Random springs in a harmonic rock-salt lattice: the zero-point energy

Atoms of mass 1 (A) and 1/2 (B) on an infinite rock-salt lattice of A and B atoms move in three dimensions. A spring along the unit vector d costs ½K(d·(x_i − x_j))², with K = 2 to first neighbours (3 springs per atom) and K = 1 to second neighbours (6 springs per atom). Independently, with probability 1/2, each spring has its stiffness multiplied by 9.
Bound the quantum ground-state energy per atom, e, with ħ = 1.

Bounds and ranges, including those in percent, are rounded outwards (lower ends down, upper ends up). Gaps and other percentages come from the printed bounds.

Let ξ = 1 or 9 be the factor on a spring's stiffness, so that ξ_k = ⟨ξᵏ⟩ = 5, 41, 365, 3281. With D the force-constant matrix in mass-weighted coordinates, e = ½ tr √D per atom. This is 4.9816 to 4.9827 if every ξ = 1, and 14.9448 to 14.9479 if every ξ = 9. It is jointly concave in the ξ's and, as a trace norm, jointly convex in their square roots. By Jensen's inequality, the uniform crystal with ξ = 5 gives e ≤ 11.142, and that with ξ = 4 = ⟨√ξ⟩² gives e ≥ 9.963. The latter is also the energy of two pure domains, up to rounding.

At most μ₀ = 3 modes per atom can have ω > 0. The moments μ_k = tr Dᵏ per atom are sums over closed walks on the springs. Staying on one has the weight K(1/m_i + 1/m_j), and stepping to another at the same atom ±K/m times the cosine of their angle. Using one spring j times brings a factor ξ_j:
μ₁ = 36ξ₁ = 180
μ₂ = 168ξ₂ + 390ξ₁² = 16638
μ₃ = 864ξ₃ + 5508ξ₁ξ₂ + 3591ξ₁³ = 1893375
μ₄ = 4704ξ₄ + 37344ξ₁ξ₃ + 18921ξ₂² + 105726ξ₁²ξ₂ + (51999/2)ξ₁⁴ = 480023325/2

Now 2e sums ω over the modes, and μ_k sums ω²ᵏ. By Hölder's inequality, e ≤ ½√(μ₀μ₁) ≤ 11.619 and e ≥ ½√(μ₁³/μ₂) ≥ 9.361. Polynomials that are nonnegative for ω ≥ 0 and have no odd power beyond ω, summed over the modes, do better:
(ω − 5)²(ω − 11)²(ω² + 32ω + 311) = ω⁶ − 347ω⁴ + 60531ω² − 450560ω + 940775 ≥ 0, so 901120e ≤ 940775μ₀ + 60531μ₁ − 347μ₂ + μ₃, or e ≤ 10.918.
ω(ω − 7)²(ω − 12)²(445ω³ + 16910ω² + 228349ω + 1152312) = 445ω⁸ − 178826ω⁶ + 26171965ω⁴ − 2066949360ω² + 8130713472ω ≥ 0, so 16261426944e ≥ 2066949360μ₁ − 26171965μ₂ + 178826μ₃ − 445μ₄, or e ≥ 10.354.

Such polynomials with n double roots need the moments up to μ_2n, and the best roots are Gauss nodes. The moments are exact, from an expansion in the fluctuations of ξ with the listed number of terms.
n | μ_2n/μ_(2n−1) | terms | e ≥ | e ≤ | gap/upper bound | seconds from n − 1 to n
2 | 127 | 10416 | 10.364 | 10.911 | 5.0% | 0.04
3 | 141 | 312168 | 10.629 | 10.822 | 1.8% | 1
In all, 10.629 ≤ e ≤ 10.822.

The random mixture lies 6.6% to 8.7% above two pure domains. At other probabilities, with n = 3:
probability | μ₁ | μ₂ | e ≥ | e ≤ | excess over domains
0.1 | 64.8 | 2775.6 | 6.108 | 6.355 | 2.1% to 6.4%
0.25 | 108 | 7038 | 7.926 | 8.189 | 6.0% to 9.6%
0.75 | 252 | 29358 | 12.914 | 13.039 | 3.6% to 4.7%
0.9 | 295.2 | 38487.6 | 14.127 | 14.224 | 1.2% to 2.0%